A rotor, row by row in Fourier space

(a) A particle on a ring has H = (p − 1/3)² + V on 2π-periodic functions, with p = −i d/dθ and V = −cos θ + cos 3θ. Enclose its lowest energy E₀.
(b) As in (a), with V = −4 cos θ + cos 3θ.

Bounds are rounded outwards (lower ones down, upper ones up). Gaps and percentages come from the rounded numbers as printed.

(a) On e^(inθ), H has the diagonal dₙ = (n − 1/3)², with −1/2 at distance 1 and 1/2 at distance 3. For weights wₙ > 0, 2|ab| ≤ ta² + b²/t with t = wₘ/wₙ on each link shows that H ≥ E if (dₙ − E)wₙ ≥ Σ|Hₙₘ|wₘ, summed over m ≠ n, in every row. Start from w = 1 and raise the weights to the least integers that work.

For E = −2/3 the weights are 3, 7, 5, 2 at n = −1, …, 2:
  n = −1: (22/9)·3 = 22/3 ≥ (1/2)(1 + 7) + (1/2)(1 + 2) = 11/2
  n = 0: (7/9)·7 = 49/9 ≥ (1/2)(3 + 5) + (1/2)(1 + 1) = 5
  n = 1: (10/9)·5 = 50/9 ≥ (1/2)(7 + 2) + (1/2)(1 + 1) = 11/2
  n = 2: (31/9)·2 = 62/9 ≥ (1/2)(5 + 1) + (1/2)(3 + 1) = 5
Further out w = 1, the left side is at least 55/9 and the right at most 11/2. So E₀ ≥ −2/3 > −0.667.

For E = −12/25 the weights are 2, 4, 10, 34, 25, 6, 3, 2 at n = −3, …, 4:
  n = −3: (2608/225)·2 = 5216/225 ≥ (1/2)(1 + 4) + (1/2)(1 + 34) = 20
  n = −2: (1333/225)·4 = 5332/225 ≥ (1/2)(2 + 10) + (1/2)(1 + 25) = 19
  n = −1: (508/225)·10 = 1016/45 ≥ (1/2)(4 + 34) + (1/2)(1 + 6) = 45/2
  n = 0: (133/225)·34 = 4522/225 ≥ (1/2)(10 + 25) + (1/2)(2 + 3) = 20
  n = 1: (208/225)·25 = 208/9 ≥ (1/2)(34 + 6) + (1/2)(4 + 2) = 23
  n = 2: (733/225)·6 = 1466/75 ≥ (1/2)(25 + 3) + (1/2)(10 + 1) = 39/2
  n = 3: (1708/225)·3 = 1708/75 ≥ (1/2)(6 + 2) + (1/2)(34 + 1) = 43/2
  n = 4: (3133/225)·2 = 6266/225 ≥ (1/2)(3 + 1) + (1/2)(25 + 1) = 15
Further out w = 1, the left side is at least 4333/225 and the right at most 7. So E₀ ≥ −12/25 = −0.48.

The amplitudes −1, −1, 3, 16, 11, 1, −1 from n = −3 give E₀ ≤ [100/9 + 49/9 + 16 + 256/9 + 484/9 + 25/9 + 64/9 − (1 − 3 + 48 + 176 + 11 − 1) + (−16 − 11 + 3 − 16)]/(1 + 1 + 9 + 256 + 121 + 1 + 1) = −17/45 < −0.377.

So −0.480 ≤ E₀ ≤ −0.377, a gap of 9.0% of the zero-point energy (1.15). Numerically (uncertified) E₀ ≈ −0.3886. On the same scale the lower bounds −0.667 and −0.480 miss it by 24% and 7.9%, and the upper by 1.0%. Weights ignore the links' signs, and so can't pass about −0.452, the numerical level with every link made negative.

(b) On e^(inθ), H has the diagonal dₙ = (n − 1/3)², with −2 at distance 1 and 1/2 at distance 3.

For E = −3 the weights are 2, 5, 11, 19, 17, 8, 3, 2 at n = −3, …, 4:
  n = −3: (127/9)·2 = 254/9 ≥ 2(1 + 5) + (1/2)(1 + 19) = 22
  n = −2: (76/9)·5 = 380/9 ≥ 2(2 + 11) + (1/2)(1 + 17) = 35
  n = −1: (43/9)·11 = 473/9 ≥ 2(5 + 19) + (1/2)(1 + 8) = 105/2
  n = 0: (28/9)·19 = 532/9 ≥ 2(11 + 17) + (1/2)(2 + 3) = 117/2
  n = 1: (31/9)·17 = 527/9 ≥ 2(19 + 8) + (1/2)(5 + 2) = 115/2
  n = 2: (52/9)·8 = 416/9 ≥ 2(17 + 3) + (1/2)(11 + 1) = 46
  n = 3: (91/9)·3 = 91/3 ≥ 2(8 + 2) + (1/2)(19 + 1) = 30
  n = 4: (148/9)·2 = 296/9 ≥ 2(3 + 1) + (1/2)(17 + 1) = 17
Further out w = 1, the left side is at least 196/9 and the right at most 12. So E₀ ≥ −3.

For E = −35/12 the weights are 2, 5, 13, 34, 60, 53, 25, 9, 3 at n = −4, …, 4:
  n = −4: (781/36)·2 = 781/18 ≥ 2(1 + 5) + (1/2)(1 + 34) = 59/2
  n = −3: (505/36)·5 = 2525/36 ≥ 2(2 + 13) + (1/2)(1 + 60) = 121/2
  n = −2: (301/36)·13 = 3913/36 ≥ 2(5 + 34) + (1/2)(1 + 53) = 105
  n = −1: (169/36)·34 = 2873/18 ≥ 2(13 + 60) + (1/2)(2 + 25) = 319/2
  n = 0: (109/36)·60 = 545/3 ≥ 2(34 + 53) + (1/2)(5 + 9) = 181
  n = 1: (121/36)·53 = 6413/36 ≥ 2(60 + 25) + (1/2)(13 + 3) = 178
  n = 2: (205/36)·25 = 5125/36 ≥ 2(53 + 9) + (1/2)(34 + 1) = 283/2
  n = 3: (361/36)·9 = 361/4 ≥ 2(25 + 3) + (1/2)(60 + 1) = 173/2
  n = 4: (589/36)·3 = 589/12 ≥ 2(9 + 1) + (1/2)(53 + 1) = 47
Further out w = 1, the left side is at least 889/36 and the right at most 21. So E₀ ≥ −35/12 > −2.917.

The amplitudes −1, 1, 10, 21, 18, 6, 0, −1 from n = −3 give E₀ ≤ [100/9 + 49/9 + 1600/9 + 49 + 144 + 100 + 121/9 − 4(−1 + 10 + 210 + 378 + 108) + (−21 + 18 + 60 − 18)]/(1 + 1 + 100 + 441 + 324 + 36 + 1) = −10261/4068 < −2.522.

So −2.917 ≤ E₀ ≤ −2.522, a gap of 38% of the zero-point energy (1.03). Numerically (uncertified) E₀ ≈ −2.5319. On the same scale the lower bounds −3.000 and −2.917 miss it by 45% and 37%, and the upper by 0.96%. Weights ignore the links' signs, and so can't pass about −2.890, the numerical level with every link made negative.